Classical Heisenberg spins on the quartz net, with J₁ and J₂

The infinite quartz net has sites (1,0,0), (0,1,1), (1,1,2), repeated with periods (2,0,0), (0,2,0) and (0,0,3), with metric R² = 2x² + 2xy + 2y² + z². Each site has a classical unit vector S in three dimensions, and H = Σ J Sᵢ·Sⱼ, counting each pair once, with couplings labelled by symmetry class.

class | R² | example | pairs per site
1 | 3 | (1,0,0) to (0,1,1) | 2
2 | 6 | (1,0,0) to (1,1,2) | 2

Bound the ground-state energy per site, E₀, for (J₁, J₂) = (6, 1), (3, 2), (2, 1) and (−8, 7).

Decimal bounds are rounded outwards (lower ones down, upper ones up). Gaps come from the printed bounds.

The Luttinger–Tisza method relaxes |S| = 1 on every site to ⟨|S|²⟩ = 1 on average. The energy is then a quadratic form in Fourier modes, so E₀ ≥ min λ(k), where λ is the lowest eigenvalue of Λ = ½ Σ J e^(ik·r), summed over the separations r from one sublattice to another. Here k·r = ux + vy + wz, and the sublattices are those of (1,0,0), (0,1,1) and (1,1,2). The nonzero upper entries are
Λ₁₂ = (1/2)J₁(e^(i(u−v+w)) + e^(i(−u+v+w))) + (1/2)J₂(e^(i(u−v−2w)) + e^(i(−u+v−2w)))
Λ₁₃ = (1/2)J₁(e^(i(v−w)) + e^(i(−v−w))) + (1/2)J₂(e^(i(v+2w)) + e^(i(−v+2w)))
Λ₂₃ = (1/2)J₁(e^(i(u+w)) + e^(i(−u+w))) + (1/2)J₂(e^(i(u−2w)) + e^(i(−u−2w)))

Symmetric points of the zone, with some exact eigenvalues, are:
k₁ = (0°, 0°, 0°): −J₁ − J₂ (×2), 2J₁ + 2J₂
k₂ = (0°, 0°, 60°): J₁ − J₂ (×2), 2J₂ − 2J₁
k₃ = (90°, 0°, 0°): −J₁ − J₂, 0, J₁ + J₂
k₄ = (−60°, 60°, 0°): −J₁ − J₂, (J₁ + J₂)/2 (×2)
k₅ = (90°, 0°, 60°): J₁ − J₂, 0, J₂ − J₁
k₆ = (−60°, 60°, 60°): J₁ − J₂, (J₂ − J₁)/2 (×2)

For (6, 1), in terms of each class's mean C = ⟨Sᵢ·Sⱼ⟩, the energy per site is E = 12C₁ + 2C₂ ≥ −14. A squared sum of the spins a, b, c, … of a cluster is never negative, and averaging it over the cluster's symmetry images constrains these means. Brackets give the classes of its pairs. Elaborate squares can do better than simple ones, but are listed only where they match the best bound from λ.
On the right triangle a (1,0,0), b (0,1,1), c (1,1,2) [ab, bc in class 1; ac in 2], ⟨|a + 2b + c|²⟩ = 6 + 8C₁ + 2C₂, so L₁ = 3 + 4C₁ + C₂ ≥ 0. So E + 10 = 2L₁ + 4(1 + C₁) ≥ 0.
In floating point, λ = −7, −10, −7, −7, −5, −5/2 at the symmetric points. The least found is −10, at k₂.
Collinear spins at azimuth k·r + φ on the site at r (one φ for each sublattice), with k = (0°, 0°, 60°), φ = (0°, 120°, −120°), all at polar angle 90° (as whenever none is given), have C = (−1, 1) and E = −10. So E₀ = −10. Relative to the size of the upper bound, the gaps were 40% (bonds) and 0 (squares). The lower bound used only ⟨|S|²⟩ = 1, so it holds for every mode. The uniform mode has eigenvalue 14, so at magnetization M, E ≥ −10 + 24M², and a field h ≥ 48, which adds −hM, saturates the spins.

For (3, 2), E = 6C₁ + 4C₂ ≥ −10.
On the sites of L₁, L₂ = ⟨|a + b + c|²⟩ = 3 + 4C₁ + 2C₂ ≥ 0. So E + 11/2 = (3/2)L₂ + (1 + C₂) ≥ 0.
Here λ = −5, −2, −5, −5, −1, −1/2 at the symmetric points. The least found is −41/8, at k = (0°, 0°, 8°). A grid of N steps along each reciprocal period misses at most B(2π/N)²/8, where B sums bounds on Λ's second derivatives in those phases. With B = 67/9, the grids N = 8, 64, 8192 (refined only where needed, in interval arithmetic) have the least λ = −5.0170, −5.1245, −5.1250, and so prove E₀ ≥ −5.60, −5.1335, −5.1251, in 0.3 s.
Coplanar spins with k = (0°, 0°, 8°), φ = (0°, −120°, 120°) have C = (−0.3746066, −0.7193398) and E ≤ −5.1249. So −5.1251 ≤ E₀ ≤ −5.1249. The gaps were 95% (bonds), 7.3% (squares) and 0.0039% (Luttinger–Tisza, all from the grid and rounding).

For (2, 1), E = 4C₁ + 2C₂ ≥ −6. Better, E + 3 = L₂ ≥ 0.
Here λ = −3, −2, −3, −3, −1, −1/2 at the symmetric points. The least found is −3, at k₁, k₃ and k₄.
Coplanar spins with k = (0°, 0°, 0°), φ = (0°, 120°, −120°) have C = (−1/2, −1/2) and E = −3. So E₀ = −3. The gaps were 100% (bonds) and 0 (squares).

For (−8, 7), E = −16C₁ + 14C₂ ≥ −30.
On the sites of L₁, L₃ = ⟨|a − b + c|²⟩ = 3 − 4C₁ + 2C₂ ≥ 0. So E + 18 = 4L₃ + 6(1 + C₂) ≥ 0.
Here λ = −2, −15, −1, −1/2, −15, −15 at the symmetric points. The least found is −114/7, at k = (0°, 0°, 46.6°). With B = 23, the grids N = 8, 64, 8192 have the least λ = −16.2655, −16.2851, −16.2857, and so prove E₀ ≥ −18.1, −16.313, −16.2858, in 0.2 s.
Coplanar spins with k = (0°, 0°, 46.6°), φ = (0°, −120°, 120°) have C = (0.285688, −0.836764) and E ≤ −16.2857. So −16.2858 ≤ E₀ ≤ −16.2857. The gaps were 84% (bonds), 11% (squares) and 0.00061% (Luttinger–Tisza, all from the grid and rounding).